Quantum bond vibrations in an acyclic C₁₃H₁₅⁺ skeleton

In a Su–Schrieffer–Heeger model without Coulomb terms, 12 π electrons in all, each of spin ½, move on 13 carbon atoms, bonded along 1–2–3–4–5–6–7, 3–12–13, 4–9–10, 5–8, 9–11. The one-electron matrix h has −t on each of the 12 bonds, and each t is the coordinate of its own untruncated oscillator, with the potential (t − 1)²/κ and the quantum ω. In units of an unstrained bond's hopping, κ = 0.6 and ω = 0.2. Enclose the ground energy E, counted from the free oscillators' zero-point energy.

Bounds are rounded outwards (lower ones down, upper ones up), and both terms of a bond's energy are rounded so as to lower it. The tables' gaps come from the printed numbers.

At t = 1, det(x + h) = x(x − 1)(x + 1)(x¹⁰ − 11x⁸ + 40x⁶ − 56x⁴ + 24x² − 2). The occupied Hückel levels are −2.291, −1.682, −1.507, −1.000, −0.738, −0.330, which before rounding give −15.095. A Lewis structure that doubles 1–2, 3–4, 5–8, 6–7, 9–11, 12–13, at t = 1.6, gives E ≤ −6·2.6 = −15.6.

At any geometry the electrons' energy is at least −tr|X| − μ, with X = h − μ, and tr|X| ≤ tr(A + XA⁻¹X)/2 for every matrix A > 0. That is quadratic in the t's, so H lies above a set of softened harmonic oscillators. For μ = 0 and a diagonal A, each atom adds −A/2. A bond gains −ct², with c the mean of 1/A on its two atoms, and its ground energy is −c/(1 − κc) + (ω/2)(√(1 − κc) − 1).
A = 2, as in McClelland's bound, gives E ≥ −13·1 − 12(0.7143 + 0.0164) = −21.7684. Better, take A = 1.5 on the six atoms with one bond, 2.1 on the three atoms with two bonds and 2.4 on the four atoms with three bonds:
three bonds of type 1–2: c = 4/7, 1 − κc = 23/35, energy −0.8696 − 0.019
three bonds of type 1–3: c = 13/24, 1 − κc = 27/40, energy −0.8025 − 0.0179
three bonds of type 2–3: c = 25/56, 1 − κc = 41/56, energy −0.6098 − 0.0145
three bonds of type 3–3: c = 5/12, 1 − κc = 3/4, energy −0.5556 − 0.0134
So E ≥ −(6·1.5 + 3·2.1 + 4·2.4)/2 − 3·0.8886 − 3·0.8204 − 3·0.6243 − 3·0.569 = −21.1569.

From above, relaxing the bonds to t = 1 + κp, with p the bond order, moves the levels to −3.02, −2.29, −2.09, −1.55, −1.20, −0.61, at an elastic cost of 3.242. From the unrounded levels, that determinant gives E ≤ −18.279, and mixing in states with one phonon and one electron–hole pair gives E ≤ −18.338 (30 ms). The unrounded levels' HOMO–LUMO gap goes from 0.330 to 0.606. The tables give upper minus lower bound relative to the upper bound's gain over Hückel, here 3.243. The choice A = |X|, with μ at the Fermi level, makes the inequality exact at one geometry. At the relaxed one its diagonal is 1.43, 1.89, 2.02, 1.94, 2.16, 1.88, 1.47, 1.30, 2.26, 1.08, 1.08, 1.89, 1.43. The first two rows are worked above, and the last bound is a separate certificate with a full matrix A.
A | E ≥ | gap
a number | −21.7684 | 106%
by number of bonds | −21.1569 | 87%
|X| with every t ≈ 1.38 | no bound: the oscillators are unstable | undefined
|X| at the relaxed geometry | no bound: the oscillators are unstable | undefined
optimized (30 ms) | −18.658 | 9.9%

The optimized A leaves frequencies of 0.36, 0.60, 0.63, 0.65, 0.69, 0.72, 0.73, 0.80, 0.82, 0.84, 0.85, 0.86 times ω. Against the determinant it loses 0.379, 8.6% of that in the potential's minimum and 91.4% in zero-point energy, while the phonon admixture gains 0.059. Uncertified:
bonds | Hückel p | relaxed t | mean t in the lower bound
1–2, 12–13 | 0.88 | 1.55 | 1.53
2–3, 3–12 | 0.44 | 1.23 | 1.24
3–4 | 0.67 | 1.45 | 1.40
4–5 | 0.43 | 1.22 | 1.24
4–9 | 0.39 | 1.20 | 1.21
5–6 | 0.41 | 1.20 | 1.21
5–8 | 0.80 | 1.52 | 1.49
6–7 | 0.91 | 1.56 | 1.55
9–10, 9–11 | 0.65 | 1.40 | 1.39

one change | range of relaxed t | E ≥, relaxed A | E ≥, optimized A | E ≤ | gap
ω = 0.03 | as above | unstable | −18.344 | −18.289 | 1.7%
ω = 0.3 | as above | unstable | −18.827 | −18.364 | 14%
ω = 0.5 | as above | unstable | −19.143 | −18.411 | 22%
ω = 1 | as above | unstable | −19.861 | −18.505 | 40%
κ = 0.1 | 1.04 to 1.09 | −15.700 | −15.698 | −15.630 | 13%
κ = 0.2 | 1.07 to 1.18 | −16.302 | −16.295 | −16.167 | 12%
κ = 0.3 | 1.11 to 1.28 | −16.903 | −16.888 | −16.707 | 11%
κ = 1.2 | 1.35 to 2.15 | unstable | −22.205 | −21.659 | 8.3%
κ = 1.5 | 1.40 to 2.44 | unstable | −23.991 | −23.345 | 7.8%